Six protons and eight neutrons in the 0g9/2 shell with pairing and a quadrupole force: bounds on the lowest I = 0, T = 1 level

Six protons and eight neutrons occupy one j = 9/2 orbit, a finite basis of 20 states, as in the simplest model of ⁹⁴Pd on a ⁸⁰Zr core. In MeV,
H = −1.5 n₀ − 0.88 n₁ − 0.65 n₂ − 0.35 n₃ − 0.02 n₄ + 0.29 n₅ + 0.48 n₆ + 0.48 n₇ + 0.18 n₈ − 0.55 n₉,
where n_J counts the pairs of angular momentum J = 0, …, 9 (isospin 1 for even J, 0 for odd). The pair energies are those of a quadrupole–quadrupole attraction, rounded, with a further 0.5 MeV of attraction for J = 0. Bound E, the lowest of the nine levels with total spin I = 0 and isospin T = 1.

Bounds are rounded outwards (lower ones down, upper ones up), and the certificate's collected terms down. Gaps and percentages come from the printed numbers.

⟨H⟩ depends only on the mean n_J ≥ 0, so minimizing it under any conditions that every state obeys bounds E from below. There are 14·13/2 = 91 pairs, so E ≥ 91·(−1.5) = −136.5. Written as a sum over pairs, T² fixes Y = n₀ + n₂ + n₄ + n₆ + n₈ at T(T + 1)/2 + 3·14·12/8 = 64. Likewise I² fixes X = 2 n₁ + 6 n₂ + 12 n₃ + 20 n₄ + 30 n₅ + 42 n₆ + 56 n₇ + 72 n₈ + 90 n₉ at I(I + 1) + 14·12·j(j + 1) = 4158. These sum rules give −70.53, at n₀ = 40, n₈ = 24 and n₉ = 27.

The square of the rank-k multipole operator (k = 2, …, 9) can't be negative. Recoupled into pairs, it is G_k = 14 + 2 Σ R_k(J) n_J ≥ 0, with R_k(J) = −10(−1)^J{9/2 9/2 J; 9/2 9/2 k} (a 6j symbol). The isovector one (k ≥ 1) is G′_k = 42 + 2 (Σ_(J even) − 3 Σ_(J odd)) R_k(J) n_J ≥ 0. The six holes form pairs too. In a channel of w = 2J + 1 (singlet) or 3(2J + 1) (triplet) states, reordering the operators counts h_J = n_J + w(1 − 2·14/20) ≥ 0 of them, so n₀ ≥ 6/5, n₁ ≥ 6/5, n₂ ≥ 6, n₃ ≥ 14/5, n₄ ≥ 54/5, n₅ ≥ 22/5, n₆ ≥ 78/5, n₇ ≥ 6, n₈ ≥ 102/5 and n₉ ≥ 38/5. The SO(5) quasi-spin Casimir gives n₀ = [(14 − v)(12 − v)/4 + t(t + 1) − 2]/10 at seniority v and reduced isospin t. State counting allows (v, t) = (0, 0), (4, 2), (4, 0) and (6, 1), with n₀ = 4, 12/5, 9/5 and 6/5, so n₀ ≤ 4.

Of these 28 inequalities the minimum violates 17. Each step imposes the violated one that raises the bound most. Only the closest runners-up are named, and bounds come from the unrounded minima.
1. G′₉ = 42 − (92378 n₀ + 226746 n₁ + 50388 n₂ + 81396 n₃ + 11628 n₄ + 11628 n₅ + 969 n₆ + 513 n₇ + 19 n₈ + 3 n₉)/46189 is −38.0 there. Imposing G′₉ ≥ 0 gives E ≥ −38.24, at n₀ ≈ 16.98, n₄ ≈ 31.87, n₈ ≈ 15.15 and n₉ = 27. In its place, G₃ (which was −74) would give −40.99, n₀ ≤ 4 would give −42.65 and G₉ (which was −66) would give −42.66.
2. G₉ = 14 − (92378 n₀ − 75582 n₁ + 50388 n₂ − 27132 n₃ + 11628 n₄ − 3876 n₅ + 969 n₆ − 171 n₇ + 19 n₈ − n₉)/46189 is −28.0 there. Imposing G₉ ≥ 0 gives E ≥ −21.91, at n₀ ≈ 5.37, n₁ ≈ 4.28, n₄ ≈ 40.71, n₈ ≈ 17.92 and n₉ ≈ 22.72. In its place, G′₁ (which was −149) would give −22.32, G′₃ (which was −29) would give −29.69 and n₇ ≥ 6 would give −32.06.
3. G′₂ = 42 + (66 n₀ − 174 n₁ + 43 n₂ − 69 n₃ + n₄ + 57 n₅ − 32 n₆ + 96 n₇ − 12 n₈ − 108 n₉)/33 is −49.5 there. Imposing G′₂ ≥ 0 gives E ≥ −13.64, at n₀ ≈ 6.17, n₁ ≈ 4.26, n₄ ≈ 34.34, n₇ ≈ 8.09, n₈ ≈ 23.49 and n₉ ≈ 14.65. In its place, n₇ ≥ 6 would give −15.78.
4. Imposing n₆ ≥ 78/5 gives E ≥ −6.99, at n₀ ≈ 7.52, n₁ ≈ 4.26, n₄ ≈ 22.31, n₆ = 78/5, n₇ ≈ 9.87, n₈ ≈ 18.57 and n₉ ≈ 12.87. In its place, G₄ (which was −9.1) would give −11.56.
5. G₇ = 14 − (43758 n₀ − 5746 n₁ − 21216 n₂ + 11424 n₃ + 11288 n₄ − 19176 n₅ + 12597 n₆ − 4603 n₇ + 927 n₈ − 81 n₉)/21879 is −19.1 there. Imposing G₇ ≥ 0 gives E ≥ −6.77, at n₀ ≈ 3.43, n₁ ≈ 4.26, n₂ ≈ 8.67, n₄ ≈ 17.27, n₆ = 78/5, n₇ ≈ 9.42, n₈ ≈ 19.03 and n₉ ≈ 13.32. In its place, n₀ ≤ 4 would give −6.80.
6. Imposing n₃ ≥ 14/5 gives E ≥ −6.73, at n₀ ≈ 3.44, n₁ ≈ 3.25, n₂ ≈ 9.29, n₃ = 14/5, n₄ ≈ 14.53, n₆ = 78/5, n₇ ≈ 8.57, n₈ ≈ 21.14 and n₉ ≈ 12.38. In its place, G₃ (which was −1.3) would give −6.77.
7. G₃ = 14 − (6006 n₀ + 4550 n₁ + 2093 n₂ − 555 n₃ − 2429 n₄ − 2709 n₅ − 1120 n₆ + 1568 n₇ + 2940 n₈ − 1764 n₉)/3003 is −4.09 there. Imposing G₃ ≥ 0 gives E ≥ −6.32, at n₀ ≈ 5.98, n₁ ≈ 2.48, n₂ ≈ 5.12, n₃ = 14/5, n₄ ≈ 10.80, n₅ ≈ 10.76, n₆ = 78/5, n₈ ≈ 26.50 and n₉ ≈ 10.96. In its place, n₅ ≥ 22/5 would give −6.73.
8. Imposing n₇ ≥ 6 gives E ≥ −6.12, at n₀ ≈ 3.86, n₁ ≈ 2.73, n₂ ≈ 7.98, n₃ = 14/5, n₄ ≈ 14.49, n₅ ≈ 3.21, n₆ = 78/5, n₇ = 6, n₈ ≈ 22.08 and n₉ ≈ 12.27. In its place, G₅ (which was −18) would give −6.13.
9. Imposing n₅ ≥ 22/5 gives E ≥ −4.76, at n₀ ≈ 4.08, n₁ ≈ 2.43, n₂ ≈ 7.30, n₃ = 14/5, n₄ ≈ 14.16, n₅ = 22/5, n₆ = 78/5, n₇ = 6, n₈ ≈ 22.86 and n₉ ≈ 11.37. In its place, G′₁ (which was −11) would give −5.27.
10. G′₁ = 42 − (198 n₀ − 570 n₁ + 174 n₂ − 450 n₃ + 118 n₄ − 234 n₅ + 30 n₆ + 78 n₇ − 90 n₈ + 486 n₉)/99 is −3.2 there. Imposing G′₁ ≥ 0 gives E ≥ −4.36, at n₀ ≈ 3.91, n₁ ≈ 2.66, n₂ ≈ 7.01, n₃ = 14/5, n₄ ≈ 14.38, n₅ = 22/5, n₆ = 78/5, n₇ = 6, n₈ ≈ 23.10 and n₉ ≈ 11.14. In its place, G₅ (which was −0.70) would give −4.70.
11. G₅ = 14 − (858 n₀ + 338 n₁ − 247 n₂ − 387 n₃ − 17 n₄ + 339 n₅ + 104 n₆ − 376 n₇ + 204 n₈ − 36 n₉)/429 is −0.83 there. Imposing G₅ ≥ 0 gives E ≥ −4.34, at n₀ = 317/80, n₁ ≈ 2.192, n₂ ≈ 7.301, n₃ = 133/40, n₄ ≈ 13.934, n₅ = 22/5, n₆ = 78/5, n₇ = 6, n₈ ≈ 23.202 and n₉ ≈ 11.083.
Now all 28 hold, and G′₉, G₉, G′₂ and n₃ ≥ 14/5 are no longer tight. For a certificate, subtract the conditions with rounded multipliers, collect terms, and give all 91 pairs the lowest coefficient:
H ≥ H − 0.3225 h₆ − 0.08126 G₇ − 0.3595 G₃ − 1.235 h₇ − 0.385 h₅ − 0.1264 G′₁ − 0.018 G₅ − 0.7614 (Y − 64) − 0.01054 (X − 4158)
≥ 94.9584 − 1.0911 n₀ − 1.0913 n₁ − 1.0911 n₂ − 1.0913 n₃ − 1.0912 n₄ − 1.0913 n₅ − 1.0913 n₆ − 1.0909 n₇ − 1.0913 n₈ − 1.0911 n₉
≥ 94.9584 − 91·1.0913 ≥ −4.35. The unrounded certificate, which isn't printed, proves the stronger −4.34.
Leaving out one group at a time, the linear program falls to −7.92 without the hole pairs, to −6.05 without the odd-rank G_k and to −4.70 without the G′_k, and can spare seniority or the even-rank G_k.

Trial states in this sector bound E from above. The one of seniority 0, with n_J ≈ 4.00, 1.47, 6.82, 3.44, 12.27, 5.40, 17.73, 7.36, 23.18, 9.33, gives E ≤ −0.52. One of greatest G₂, with n_J ≈ 2.51, 1.91, 8.76, 3.84, 13.22, 4.63, 16.12, 6.03, 23.40, 10.59, gives E ≤ −2.38. The best I = 0, T = 1 vector in 606 determinants (50 ms), with n_J ≈ 2.91, 1.87, 8.33, 3.77, 13.14, 4.71, 16.25, 6.12, 23.37, 10.52, gives E ≤ −2.48. The best vector's excess of 1.87 MeV over −4.35 comes from the certificate's terms (multiplier times value in the unrounded state), led by 0.1264·4.79 for G′₁ (32%), 0.3595·1.28 for G₃ (25%), 0.08126·3.12 for G₇ (14%), 0.3225·0.648 for h₆ (11%) and 1.235·0.120 for h₇ (8%).

For O of the form a†a†a† (T1) or a†a†a (T2), the three-body terms of O†O + OO† ≥ 0 cancel, which leaves 49 matrix conditions on the n_J, of size ≤ 10. Step 11 violates 16, above all T2 at rank 5/2 and isospin 1/2. That one implies −62 n₀ − 82 n₁ + 74 n₂ + 4 n₃ + 6 n₄ + 41 n₅ − 15 n₆ + 82 n₇ − 17 n₈ − 27 n₉ ≥ 0, where step 11 has −44, and this cut alone gives −4.28. With all 49, a minimum (uncertified) has n_J ≈ 3.08, 2.00, 8.19, 3.67, 13.59, 4.61, 15.60, 6.00, 23.54, 10.72.
conditions | E ≥ | gap | time
sum rules | −70.53 | 1103% | <1 ms
linear program | −4.34 | 30% | 4 ms
+ T1 | −4.34 | 30% | 30 ms
+ T2 | −3.22 | 12% | 70 ms
Gaps to the upper bound are shares of the 6.17 MeV of binding below 3.69, the mean energy of all T = 1 states. So −3.22 ≤ E ≤ −2.48 MeV, with the lower bound from the T2 row, whose own certificate isn't printed.

Nearby spins have these numbers of levels, two lower bounds and upper bound.
I | levels | linear program | + T1, T2 | E ≤
0 | 9 | −4.34 | −3.22 | −2.48
1 | 10 | −3.59 | −2.74 | −0.28
2 | 27 | −3.95 | −3.16 | −2.08
3 | 26 | −3.65 | −2.89 | −0.02
4 | 39 | −3.81 | −3.00 | −1.51
5 | 35 | −3.48 | −2.74 | 0.30
6 | 44 | −3.60 | −2.67 | −0.83
7 | 37 | −3.23 | −2.42 | −0.14
The lowest T = 1 level lies at or below −2.48. Run on all 21 possible spins, listed or not, the linear program leaves I ≤ 10 for it, the least bound among the rest being −2.35 at I = 11. Adding T1 and T2 leaves I ≤ 6, the least bound among the rest being −2.42 at I = 7.